30 free fermions in a polyomino of 13 squares

· · A B ·
· · C D E
F G H I J
K L · · ·
M · · · ·

A to M are unit squares. Spinless fermions fill the lowest 30 levels λₙ of the continuum −∇² in their union, which has hard walls. Bound each level and the total energy. Is Weyl's two-term formula a bound?

Bounds are rounded outwards (lower ones down, upper ones up). Gaps and percentages come from the printed numbers.

With area 13, the Li–Yau bound on the sum is 2π×30²/13 ≥ 434.9. Cutting the region into rectangles, and freeing each side that isn't entirely wall, lowers every level. A rectangle's levels are π² times the sum of (half-waves/length)² along x and y:

piece | size | hard on | levels/π²
AB | 2×1 | left, right, top | (1/2)² + (1/2)² = 1/2; 1 + (1/2)² = 5/4; (1/2)² + (3/2)² = 5/2; (3/2)² + (1/2)² = 5/2; too high: 1 + (3/2)² = 13/4
CDEHIJ | 3×2 | right, bottom | (1/6)² + (1/4)² = 13/144; (1/2)² + (1/4)² = 5/16; (1/6)² + (3/4)² = 85/144; (5/6)² + (1/4)² = 109/144; (1/2)² + (3/4)² = 13/16; (5/6)² + (3/4)² = 181/144; (7/6)² + (1/4)² = 205/144; (1/6)² + (5/4)² = 229/144; (1/2)² + (5/4)² = 29/16; (7/6)² + (3/4)² = 277/144; (5/6)² + (5/4)² = 325/144; (3/2)² + (1/4)² = 37/16; (3/2)² + (3/4)² = 45/16; (7/6)² + (5/4)² = 421/144; (1/6)² + (7/4)² = 445/144; too high: (1/2)² + (7/4)² = 53/16
FGKL | 2×2 | left, top | (1/4)² + (1/4)² = 1/8; (1/4)² + (3/4)² = 5/8; (3/4)² + (1/4)² = 5/8; (3/4)² + (3/4)² = 9/8; (1/4)² + (5/4)² = 13/8; (5/4)² + (1/4)² = 13/8; (3/4)² + (5/4)² = 17/8; (5/4)² + (3/4)² = 17/8; (1/4)² + (7/4)² = 25/8; (5/4)² + (5/4)² = 25/8; (7/4)² + (1/4)² = 25/8; too high: (3/4)² + (7/4)² = 29/8
M | 1×1 | left, right, bottom | 1 + (1/2)² = 5/4; too high: 1 + (3/2)² = 13/4

Hard partitions raise every level:

piece | size | levels/π²
AB | 2×1 | (1/2)² + 1 = 5/4; 1 + 1 = 2; (3/2)² + 1 = 13/4; (1/2)² + 2² = 17/4; too high: 1 + 2² = 5
CDEHIJ | 3×2 | (1/3)² + (1/2)² = 13/36; (2/3)² + (1/2)² = 25/36; (1/3)² + 1 = 10/9; 1 + (1/2)² = 5/4; (2/3)² + 1 = 13/9; 1 + 1 = 2; (4/3)² + (1/2)² = 73/36; (1/3)² + (3/2)² = 85/36; (2/3)² + (3/2)² = 97/36; (4/3)² + 1 = 25/9; (5/3)² + (1/2)² = 109/36; 1 + (3/2)² = 13/4; (5/3)² + 1 = 34/9; (4/3)² + (3/2)² = 145/36; (1/3)² + 2² = 37/9; 2² + (1/2)² = 17/4; too high: (2/3)² + 2² = 40/9
FGKL | 2×2 | (1/2)² + (1/2)² = 1/2; (1/2)² + 1 = 5/4; 1 + (1/2)² = 5/4; 1 + 1 = 2; (1/2)² + (3/2)² = 5/2; (3/2)² + (1/2)² = 5/2; 1 + (3/2)² = 13/4; (3/2)² + 1 = 13/4; (1/2)² + 2² = 17/4; 2² + (1/2)² = 17/4; too high: (3/2)² + (3/2)² = 9/2
M | 1×1 | 1 + 1 = 2; too high: 1 + 2² = 5

Crouzeix–Raviart levels μₙ on triangles of diameter at most h give 1/λₙ ≤ 1/μₙ + (0.1893h)² (Liu). This proves λ₃₂ ≥ 40, which lets the Lehmann–Goerisch method turn 31 piecewise polynomial Ritz functions into lower bounds. Level by level, there are four lower bounds and two upper ones:

n | ≥ cut | ≥ enclosing 5×5 box | ≥ Liu | ≥ Lehmann | ≤ Ritz | ≤ partitioned
1 | 0.89 | 0.78 | 2.67 | 2.6820 | 2.6821 | 3.57
2 | 1.23 | 1.97 | 4.46 | 4.4836 | 4.4837 | 4.94
3 | 3.08 | 1.97 | 5.59 | 5.6101 | 5.6102 | 6.86
4 | 4.93 | 3.15 | 6.69 | 6.7366 | 6.7367 | 10.97
5 | 5.82 | 3.94 | 9.42 | 9.5082 | 9.5083 | 12.34
6 | 6.16 | 3.94 | 10.51 | 10.5831 | 10.5832 | 12.34
7 | 6.16 | 5.13 | 11.34 | 11.4207 | 11.4208 | 12.34
8 | 7.47 | 5.13 | 11.67 | 11.7442 | 11.7443 | 12.34
9 | 8.01 | 6.71 | 12.48 | 12.5589 | 12.5590 | 14.26
10 | 11.10 | 6.71 | 14.34 | 14.4270 | 14.4271 | 19.74
11 | 12.33 | 7.10 | 14.97 | 15.0635 | 15.0637 | 19.74
12 | 12.33 | 7.89 | 17.03 | 17.1627 | 17.1628 | 19.74
13 | 12.40 | 7.89 | 19.38 | 19.5586 | 19.5587 | 19.74
14 | 14.05 | 9.86 | 19.42 | 19.5975 | 19.5976 | 20.02
15 | 15.69 | 9.86 | 19.60 | 19.7392 | 19.7393 | 23.31
16 | 16.03 | 10.26 | 21.80 | 22.0445 | 22.0446 | 24.68
17 | 16.03 | 10.26 | 23.09 | 23.3655 | 23.3657 | 24.68
18 | 17.88 | 11.44 | 23.63 | 23.9165 | 23.9167 | 26.60
19 | 18.98 | 11.44 | 24.63 | 24.8885 | 24.8887 | 27.42
20 | 20.97 | 12.63 | 26.00 | 26.3064 | 26.3067 | 29.89
21 | 20.97 | 13.42 | 27.86 | 28.2036 | 28.2040 | 32.08
22 | 22.27 | 13.42 | 28.42 | 28.7425 | 28.7431 | 32.08
23 | 22.82 | 14.60 | 29.27 | 29.6460 | 29.6466 | 32.08
24 | 24.67 | 14.60 | 29.60 | 29.9823 | 29.9829 | 32.08
25 | 24.67 | 15.79 | 30.36 | 30.7683 | 30.7691 | 37.29
26 | 27.75 | 15.79 | 33.71 | 34.1836 | 34.1854 | 39.76
27 | 28.85 | 16.18 | 34.81 | 35.3825 | 35.3855 | 40.58
28 | 30.49 | 16.18 | 35.28 | 35.7968 | 35.8007 | 41.95
29 | 30.84 | 17.76 | 35.85 | 36.3330 | 36.3397 | 41.95
30 | 30.84 | 17.76 | 37.50 | 38.1943 | 38.2046 | 41.95

Below, bracketing sums the cut and partitioned columns, and the finer Liu row and the last row sum theirs. The other rows are separate runs. Rows with a polynomial degree use Lehmann–Goerisch and Ritz, on meshes that are plain or graded towards the re-entrant corners. Liu's totals are compared with the last upper bound.

method | size | total ≥ | total ≤ | gap/upper | time
bracketing | 4 and 4 pieces | 475 | 718 | 34% | –
Liu, h = 0.35 | 584 edges | 535.0 | – | 15% | 0.1 s
Liu, h = 0.088 | 9824 edges | 621.3 | – | 1.2% | 2.2 s
degree 2 | 169 functions | no bound, as Ritz value 31 is 41.87 | 667.4 | – | 20 ms
degree 3 | 409 functions | 597 | 632 | 5.5% | 70 ms
degree 3, graded | 817 functions | 609 | 631 | 3.5% | 0.1 s
degree 5, graded | 3521 functions | 628.630 | 628.662 | 0.0051% | 0.5 s

With perimeter 20, Weyl's (13λ − 20√λ)/(4π) = n − 1/2 gives 3.26, 4.83, 6.27, 7.63, 8.95, 10.2, 11.5, 12.7, 14.0, 15.2, 16.4, 17.6, 18.7, 19.9, 21.1, 22.2, 23.4, 24.5, 25.7, 26.8, 27.9, 29.1, 30.2, 31.3, 32.4, 33.6, 34.7, 35.8, 36.9, 38.0. It is over 0.6% too high for n = 1, 2, 3, 4, 7, 8, 9, 10, 11, 12, 14, 15, 16, 18, 19, 20, 22, 23, 24, 25 and 29 and over 0.6% too low for n = 5, 6, 13, 21, 26 and 27, so it bounds the levels from neither side. Its total is 641.